Proving Temple's hypothesis for ¹A₁, ³B₂ and ¹B₂ in Li₂H⁵⁺ (isosceles triangle with apex angle 120°, R = 2 bohr)

Two electrons move in the continuum around fixed nuclei: Li(1) and Li(2) are each a distance R from H, at an angle of 120°, where R = 2. In atomic units Ĥ = h₁ + h₂ + 1/r₁₂, with h = −∇²/2 − 3/r_Li(1) − 1/r_H − 3/r_Li(2). Energies omit the nuclear repulsion, 2·3/2 + 9/3.464 ≈ 5.598. The point group is C2v, with Li(1) at (0, 1.73, −0.14), H at (0, 0, 0.86) and Li(2) at (0, −1.73, −0.14). In each of the sectors ¹A₁ (totally symmetric), ³B₂ (transforming like y) and ¹B₂, the levels are E₀ ≤ E₁ ≤ …, with each multiplet counted once. How much repulsion must a bound on E₁ keep for Temple's inequality to bound E₀?

Bounds are rounded outwards (lower ones and ρ down, upper ones up). Gaps and widths come from the printed numbers, and the gaps are rounded up.

For a normalized ψ of K symmetrized correlated Gaussians, λ = ⟨Ĥ⟩ is an upper bound and r = (Ĥ − λ)ψ is the residual. If λ < ρ ≤ E₁, then (Ĥ − E₀)(Ĥ − ρ) ≥ 0, which gives Temple's E₀ ≥ λ − ‖r‖²/(ρ − λ). Even with half its kinetic energy, h is certified to stay above −12.9. So with T the electrons' kinetic energy and any s > 0, Ĥ + c ≥ (T + s)/2 for c = 25.8 + s/2. Dividing the product by Ĥ + c discounts the residual's short wavelengths, and gives the weighted bound E₀ ≥ λ − μ(ρ + c)/(ρ − λ) for a certified μ ≥ 2⟨r|(T + s)⁻¹|r⟩. Both norms are rounded up far enough to cover the rounding of λ.

The states of h below −1.18 are counted by the eigenvalues above 1 of its Birman–Schwinger kernel. Expanding that in 1950 Sturmians, with a bound on the rest, shows that eigenvalue number 28 is at most 0.978, so there are only 27: 11×a₁ + 8×b₂ + 5×b₁ + 3×a₂. Gaussian orbitals |i⟩ approximate those, and 3×a₁ + 3×b₂ + b₁ + a₂ more, marked °, allow for correlation. Bounds on their residuals prove h ≥ Σ eᵢ|i⟩⟨i| − 1.18(1 − P), where P projects on all 35. These are the main ones used below, with their radius about the centre of charge, their mean inverse distance from each kind of centre (which shows where they sit) and their e:

orbital | √⟨r²⟩ | ⟨1/r_Li(1)⟩ | ⟨1/r_H⟩ | e
1a₁ | 1.80 | 1.64 | 0.51 | −5.879
1b₂ | 1.81 | 1.65 | 0.51 | −5.872
2a₁ | 1.30 | 0.59 | 1.23 | −3.384
3a₁ | 1.87 | 0.54 | 0.61 | −2.636
2b₂ | 2.0 | 0.61 | 0.65 | −2.422
3b₂ | 2.1 | 0.64 | 0.49 | −2.218
4a₁ | 2.8 | 0.51 | 0.40 | −2.196
4b₂ | 2.9 | 0.55 | 0.35 | −2.130
6a₁ | 2.9 | 0.40 | 0.52 | −1.740
11b₂° | 2.7 | 1.54 | 0.43 | −0.131

Without repulsion a configuration has its bare energy, the sum of its e. A state with an electron outside P is only known to lie above −5.879 − 1.18 = −7.059, a ceiling on every bound from these orbitals. Bazley's projection restores part of the repulsion: by Cauchy–Schwarz, 1/r₁₂ is at least the operator that is (Q r₁₂ Q)⁻¹ on a set Q of configurations and 0 elsewhere, so that replacement lowers every level. A bound is set either by an eigenvalue of the matrix inside Q or by something left outside. Q starts from the lowest two configurations. Each later step adds the lowest one outside if that holds the bound down, and otherwise the one that gains most at that step. The first few give a certificate: with their bare energies D on a diagonal and a rounded matrix M ≥ Q r₁₂ Q, completing squares in D + M⁻¹ − x leaves as many negative ones as there are eigenvalues below x. That is done with the exact M⁻¹ and shown rounded, without terms under 0.0005, and rounding M and x can leave it a little below the table's row for the same configurations. The conclusions use each table's last row, and not these short certificates. Each table also shows how far below λ the two bounds on E₀ fall with that ρ, rounded up.

¹A₁ has 14·15/2 (a₁⊗a₁) + 11·12/2 (b₂⊗b₂) + 6·7/2 (b₁⊗b₁) + 4·5/2 (a₂⊗a₂) = 202 configurations. With K = 128 (21 s), λ = −11.4537309, ‖r‖² = 0.411, s = 5, c = 28.3 and μ = 8.17×10⁻⁷.

added to Q | its bare energy | ρ set by | ρ | ρ − λ | Temple gap | weighted gap
nothing |  | (1b₂)² | −11.744 | −0.2902691 | no bound | no bound
(1a₁)² | −5.879 − 5.879 = −11.758 | Q's matrix | −11.283 | 0.1707309 | 2.41 | 0.0000815
(1b₂)² | −5.872 − 5.872 = −11.744 | Q's matrix | −10.388 | 1.0657309 | 0.386 | 0.0000138
1a₁ 2a₁ | −5.879 − 3.384 = −9.263 | Q's matrix | −10.378 | 1.0757309 | 0.383 | 0.0000137
1b₂ 4b₂ | −5.872 − 2.130 = −8.002 | Q's matrix | −10.367 | 1.0867309 | 0.379 | 0.0000135
1a₁ 4a₁ | −5.879 − 2.196 = −8.075 | Q's matrix | −10.352 | 1.1017309 | 0.374 | 0.0000134
1b₂ 11b₂° | −5.872 − 0.131 = −6.003 | Q's matrix | −10.341 | 1.1127309 | 0.370 | 0.0000132
all 202 |  | Q's matrix | −10.202 | 1.2517309 | 0.329 | 0.0000119

In this order it takes one configuration to lift ρ above λ. For the first three, with x = −10.389:

rows of M | rows of M⁻¹, to four decimals | diagonal of D + M⁻¹ − x
2.11  −1.37  0.04 | 0.8232  0.5392  0.0432 | −0.5458
−1.37  2.11  −0.23 | 0.5392  0.8328  0.0806 | −0.5222
0.04  −0.23  2.11 | 0.0432  0.0806  0.4819 | 1.6079

The quadratic form is about 1.608(v₃ + 0.027v₁ + 0.050v₂)² − 0.547(v₁ − 0.982v₂)² + 0.0011v₂². Outside Q nothing is below 1a₁ 3a₁ at −8.515, so E₁ ≥ −10.389, against the table's −10.378.

³B₂ has 14·11 (a₁⊗b₂) + 6·4 (b₁⊗a₂) = 178 configurations. With K = 128 (21 s), λ = −11.45368716, ‖r‖² = 0.387, s = 5, c = 28.3 and μ = 7.24×10⁻⁷.

added to Q | its bare energy | ρ set by | ρ | ρ − λ | Temple gap | weighted gap
nothing |  | 1b₂ 2a₁ | −9.256 | 2.19768716 | 0.177 | 0.00000628
1a₁ 1b₂ | −5.879 − 5.872 = −11.751 | 1b₂ 2a₁ | −9.256 | 2.19768716 | 0.177 | 0.00000628
1b₂ 2a₁ | −5.872 − 3.384 = −9.256 | Q's matrix | −8.789 | 2.66468716 | 0.146 | 0.00000531
1a₁ 2b₂ | −5.879 − 2.422 = −8.301 | Q's matrix | −8.780 | 2.67368716 | 0.145 | 0.00000529
1a₁ 3b₂ | −5.879 − 2.218 = −8.097 | Q's matrix | −8.773 | 2.68068716 | 0.145 | 0.00000528
2a₁ 2b₂ | −3.384 − 2.422 = −5.806 | Q's matrix | −8.771 | 2.68268716 | 0.145 | 0.00000528
2a₁ 3b₂ | −3.384 − 2.218 = −5.602 | Q's matrix | −8.769 | 2.68468716 | 0.145 | 0.00000527
all 178 |  | Q's matrix | −8.755 | 2.69868716 | 0.144 | 0.00000525

Dropping the repulsion already gives ρ > λ. For the first three, with x = −8.783:

rows of M | rows of M⁻¹, to four decimals | diagonal of D + M⁻¹ − x
3.48  −0.19  0.09 | 0.2888  0.0242  −0.0062 | −2.6792
−0.19  2.16  −0.43 | 0.0242  0.4813  0.0816 | 0.0083
0.09  −0.43  2.51 | −0.0062  0.0816  0.4126 | 0.8946

The quadratic form is about −2.679(v₁ − 0.009v₂ + 0.002v₃)² + 0.895(v₃ + 0.091v₂)² + 0.0011v₂². Outside Q nothing is below 1b₂ 3a₁ at −8.508, so E₁ ≥ −8.783, against the table's −8.780.

¹B₂ has 14·11 (a₁⊗b₂) + 6·4 (b₁⊗a₂) = 178 configurations. With K = 256 (71 s), λ = −10.0415264, ‖r‖² = 0.282, s = 5, c = 28.3 and μ = 1.07×10⁻⁶.

added to Q | its bare energy | ρ set by | ρ | ρ − λ | Temple gap | weighted gap
nothing |  | 1b₂ 2a₁ | −9.256 | 0.7855264 | 0.359 | 0.0000260
1a₁ 1b₂ | −5.879 − 5.872 = −11.751 | 1b₂ 2a₁ | −9.256 | 0.7855264 | 0.359 | 0.0000260
1b₂ 2a₁ | −5.872 − 3.384 = −9.256 | Q's matrix | −8.771 | 1.2705264 | 0.222 | 0.0000165
1a₁ 2b₂ | −5.879 − 2.422 = −8.301 | Q's matrix | −8.758 | 1.2835264 | 0.220 | 0.0000163
1a₁ 3b₂ | −5.879 − 2.218 = −8.097 | Q's matrix | −8.749 | 1.2925264 | 0.219 | 0.0000162
1b₂ 6a₁ | −5.872 − 1.740 = −7.612 | Q's matrix | −8.746 | 1.2955264 | 0.218 | 0.0000162
2a₁ 4b₂ | −3.384 − 2.130 = −5.514 | Q's matrix | −8.745 | 1.2965264 | 0.218 | 0.0000162
all 178 |  | Q's matrix | −8.725 | 1.3165264 | 0.215 | 0.0000160

Dropping the repulsion already gives ρ > λ. For the first three, with x = −8.759:

rows of M | rows of M⁻¹, to four decimals | diagonal of D + M⁻¹ − x
0.735  −0.130  −0.069 | 1.3834  0.0986  0.0579 | −1.6086
−0.130  2.103  −0.474 | 0.0986  0.5042  0.1002 | 0.0072
−0.069  −0.474  2.454 | 0.0579  0.1002  0.4285 | 0.8865

The quadratic form is about −1.609(v₁ − 0.061v₂ − 0.036v₃)² + 0.889(v₃ + 0.117v₂)² + 0.0011v₂². Outside Q nothing is below 1b₂ 3a₁ at −8.508, so E₁ ≥ −8.759, against the table's −8.758.

Below, E₀ is enclosed by λ and the smallest gap. Separate Ritz calculations bound E₁ from above. The width of E₀'s enclosure is given relative to the ionization energy (the ion's ground energy, from a separate trial function, less this level's upper bound: −5.877 + 11.453 = 5.576 for ¹A₁, −5.877 + 11.453 = 5.576 for ³B₂, −5.877 + 10.041 = 4.164 for ¹B₂).

sector | leading configurations of E₀ → E₁ (uncertified) | E₀ | width | E₁ | E₁ − E₀
¹A₁ | (1a₁)² (50%) → (1b₂)² (48%) | [−11.4537428, −11.4537309] | 0.00021% | [−10.202, −10.041] | [1.251, 1.413]
³B₂ | 1a₁ 1b₂ (over 99%) → 1b₂ 2a₁ (97%) | [−11.45369241, −11.45368716] | 0.000094% | [−8.755, −8.745] | [2.698, 2.709]
¹B₂ | 1a₁ 1b₂ (96%) → 1b₂ 2a₁ (94%) | [−10.0415424, −10.0415264] | 0.00038% | [−8.725, −8.702] | [1.316, 1.340]

The second Ritz value of ψ's Gaussians, −10.029 in ¹A₁, −8.722 in ³B₂ and −8.700 in ¹B₂, is above E₁ and would be a false ρ. The lowest triplet is ³B₂, as the same methods give ³A₁ ≥ −8.764, ³B₁ ≥ −8.064 and ³A₂ ≥ −8.056.